Building the Kantorovich potential of seven electrons on 8 sites of a kagome lattice

A finite lattice model has seven electrons, at most two per site. Along two unit vectors at 60°, the sites are A (3,0), B (2,1), C (4,1), D (1,2), E (2,2), F (3,2), G (4,2), H (0,3):

     A
    B   C
   D E F G
  H

The Coulomb pair energy 60/r is rounded to w = 60, 35, 30, 23, 20, 17, 17 at squared distances r² = 1, 3, 4, 7, 9, 12, 13. A pair on one site has w = 90. The mean occupations are ρ = A 1.15, B 0.6, C 1.35, D 0.3, E 1, F 1.05, G 0.95, H 0.6. A plan is a mixture of configurations (lists of occupied sites) with these means, and V is the least mean repulsion of any plan. No quantum state with these occupations has less.

The pair energies are
   A  B  C  D  E  F  G  H
A 90 60 35 30 35 30 23 20
B    90 30 60 60 35 23 30
C       90 23 35 60 60 17
D          90 60 30 20 60
E             90 60 30 35
F                90 60 23
G                   90 17
H                      90

Given any potential u on the sites, call a configuration's repulsion minus its sum of u its net energy. If c is the lowest of the 1016 net energies, averaging gives V ≥ c + Σ u_i ρ_i. Start from the Hartree potential Σ_j w_ij ρ_j, rounded: u = A 296, B 318, C 352, D 275, E 344, F 371, G 316, H 211. The lowest is ABCEFGH, with c = 778 − 296 − 318 − 352 − 344 − 371 − 316 − 211 = −1430, so V ≥ −1430 + 2249.25 = 819.25.

If every lowest configuration has at most k electrons in a set S, but ρ(S) > k, raising u on S by δ gains δ(ρ(S) − k), until a fuller configuration ties. Each step scans many sets for an S with a large gain. It lists the configurations that are lowest, then one that ties with them soonest and its present net energy.
1. S = ACF has ρ = 3.55 but gets 3 from ABCEFGH. AACDEFG has 4 there, at 834 − 296 − 296 − 352 − 275 − 344 − 371 − 316 = −1416, so δ = 14. Now u = (310, 318, 366, 275, 344, 385, 316, 211), c = −1472, V ≥ 826.95.
2. S = CE has ρ = 2.35 but gets 2 from AACDEFG, ABCEFGH. ABCCEFH has 3 there, at 832 − 310 − 318 − 366 − 366 − 344 − 385 − 211 = −1468, so δ = 4. Now u = (310, 318, 370, 275, 348, 385, 316, 211), c = −1480, V ≥ 828.35.
3. S = ABCEFG has ρ = 6.1 but gets 6 from AACDEFG, ABCCEFH, ABCEFGH, ACCDEFG. ABCCEFG has 7 there, at 946 − 310 − 318 − 370 − 370 − 348 − 385 − 316 = −1471, so δ = 9. Now u = (319, 327, 379, 275, 357, 394, 325, 211), c = −1534, V ≥ 829.25.
4. S = EF has ρ = 2.05 but gets 2 from AACDEFG, ABCCEFG, ABCCEFH, ABCEFGH, ACCDEFG. ACCDEFF has 3 there, at 971 − 319 − 379 − 379 − 275 − 357 − 394 − 394 = −1526, so δ = 8. Now u = (319, 327, 379, 275, 365, 402, 325, 211), c = −1550, V ≥ 829.65.
5. S = ACEFGH has ρ = 6.1 but gets 6 from AACDEFG, ABCCEFG, ABCCEFH, ABCEFGH, ACCDEFF, ACCDEFG. AACEEFG has 7 there, at 926 − 319 − 319 − 379 − 365 − 365 − 402 − 325 = −1548, so δ = 2. Now u = (321, 327, 381, 275, 367, 404, 327, 213), c = −1562, V ≥ 829.85.
6. S = ACFGH has ρ = 5.1 but gets 5 from AACDEFG, AACEEFG, ABCCEFG, ABCCEFH, ABCEFGH, ACCDEFF, ACCDEFG. AACEFGH has 6 there, at 773 − 321 − 321 − 381 − 367 − 404 − 327 − 213 = −1561, so δ = 1. Now u = (322, 327, 382, 275, 367, 405, 328, 214), c = −1567, V ≥ 829.95.

The lowest configurations can now be mixed into ρ, and such a plan attains the bound:
probability | configuration | repulsion | sum of u
0.5 | ABCEFGH | 778 | 2345
0.2 | ACCDEFG | 894 | 2461
0.1 | AACEFGH | 773 | 2340
0.1 | ABCCEFG | 946 | 2513
0.05 | AACDEFG | 834 | 2401
0.05 | ACCDEFF | 971 | 2538
Hence V = 0.5·778 + 0.2·894 + 0.1·773 + 0.1·946 + 0.05·834 + 0.05·971 = 829.95, which is 294.62 below the mean field, ½Σ_ij w_ij ρ_i ρ_j ≈ 1124.57. Relative to that 294.62, the gap was 3.6% initially, 1.0% after step 1, 0.24% after step 3 and 0.034% after step 5.

Other starting points would have given:
trial potential | u, rounded | lowest | V ≥ | gap
zero | 0, 0, 0, 0, 0, 0, 0, 0 | AACEGHH | 709 | 41%
the Fermi–Amaldi potential, 6/7 of Σ_j w_ij ρ_j | 254, 273, 302, 236, 295, 318, 271, 181 | ABCEFGH | 813.35 | 5.6%
the potential of ρ less the one unit of charge nearest the site (its own first) | 206, 240, 262, 206, 254, 281, 227, 136 | ABCEFGH | 814.7 | 5.2%